Delsarte–Yudin bounds for 37 particles on the sphere S² with the flat-topped repulsion exp(−r⁴)

N = 37 classical particles lie on the unit sphere in ℝ³, and r is the chord between two. The energy E sums exp(−r⁴) over all 666 pairs, and E₀ is its minimum. Particles may coincide.

Bounds are rounded outwards (lower ones down, upper ones up). Gaps and the slack on the trial come from the printed bounds, and shares of the slack are rounded so that they add up.

Write exp(−r⁴) as f(t), with t = x·y = 1 − r²/2. The zonal polynomials of S² are P₁ = t, P₂ = (3t² − 1)/2, P₃ = (5t³ − 3t)/2, P₄ = (35t⁴ − 30t² + 3)/8, P₅ = (63t⁵ − 70t³ + 15t)/8, … By the addition theorem, each structure factor S_k = 1 + (2/37) Σ_pairs P_k(t) is a sum of squares. For h = Σ c_k P_k,
E = 684.5 c₀ − 18.5 h(1) + Σ_pairs (f − h) + 18.5 Σ_(k≥1) c_k S_k,
so E₀ ≥ 684.5 c₀ − 18.5 h(1) if h ≤ f and c₁, c₂, … ≥ 0. Numerically f = 0.222 + 0.477 P₁ + 0.378 P₂ + 0.106 P₃ − 0.0748 P₄ − 0.0915 P₅ − 0.0347 P₆ + … The negative P₄ term rules out h = f.

Linear programs find h, and interval arithmetic proves h ≤ f. The dual optimum (uncertified) gives a particle w partners at each contact point t, and its first negative S_k shows the least degree worth trying next.
degree | t (w) with w ≥ 0.01 | f(t) | lower bound | next S_k ≤ −0.002 (k ≤ 30) | seconds
1 | −0.028 (36) | 0.015 | 9.7 | S₂ = −17 | 0.04
2 | −1 (9), 0.295 (27) | 1×10⁻⁷, 0.137 | 68.5 | S₃ = −18 | 0.06
3 | −0.793 (10.6), 0.15 (21.2), 1 (4.2) | 3×10⁻⁶, 0.056, 1 | 99.59 | S₆ = −2.5 | 0.05
6 | −1 (0.95), −0.752 (10.1), 0.162 (20.8), 1 (4.1) | 1×10⁻⁷, 5×10⁻⁶, 0.06, 1 | 99.88 | S₇ = −1.1 | 0.05
8 | −0.888 (4.4), −0.689 (6.7), 0.16 (20.8), 1 (4.2) | 6×10⁻⁷, 1×10⁻⁵, 0.059, 1 | 100.03 | S₂₀ = −0.87 | 0.06
20 | −0.897 (3.5), −0.812 (1.5), −0.683 (6.1), 0.16 (20.8), 1 (4.2) | 6×10⁻⁷, 2×10⁻⁶, 1×10⁻⁵, 0.059, 1 | 100.03 | – | 0.08

The best of 300 descents puts the particles on 8 sites, to within r = 0.02: 5 sites holding 5 and 3 sites holding 4. Between sites t runs from −0.846 to 0.336. Its S_k start 0.0053, 0.054, 0.081, 5.2, 13, 2.0. Its verified energy gives 100.03 ≤ E₀ ≤ 104.29. Random positions average 147.56, so the correlation energy (the amount that the upper bound saves) is 43.27. Relative to the correlation energy, the gap is 219% at degree 1, 83% at 2, 11% at 3, 10% at 6, 9.8% at 8 and 9.8% at 20.

A short certificate is exactly
h = 0.1719 + 0.389 P₁ + 0.322 P₂ + 0.117 P₃,
with h ≤ f proved on 11 subintervals. It has h(1) = 0.9999 against f(1) = 1, so E₀ ≥ 99.16. Its slack on the trial is 5.13. From unrounded values, the S_k supply 10.5% of that, including S₂ (6.3%) and S₃ (3.5%). The table shares out the rest, assigning the trial's pairs to the nearest local minimum of f − h.
t | P₁, P₂, P₃ | f | h | pairs | share of slack
−0.795 | −0.795, 0.448, −0.064 | 3×10⁻⁶ | −0.0005 | 207 | 9.6%
0.15 | 0.15, −0.466, −0.217 | 0.0556 | 0.0548 | 391 | 79.8%
1 | 1, 1, 1 | 1.0000 | 0.9999 | 68 | 0.1%

The same h gives E₀ ≥ 0.08595N² − 0.49995N for every N.
N | lower | trial's sites × occupancy | upper
35 | 87.79 | 3×5 + 5×4 | 92.44
36 | 93.39 | 4×5 + 4×4 | 98.36
37 | 99.16 | 5×5 + 3×4 | 104.29
38 | 105.11 | 6×5 + 2×4 | 110.45
39 | 111.23 | 7×5 + 1×4 | 116.80

Must particles come close? If all pairs have r ≥ r₀, h ≤ f is only needed there, and degree 30 gives E ≥ 100.28 for r₀ = 0.05, E ≥ 101.40 for r₀ = 0.1 and E ≥ 108.03 for r₀ = 0.2. The last exceeds the upper bound, so every ground state has a pair with r < 0.2.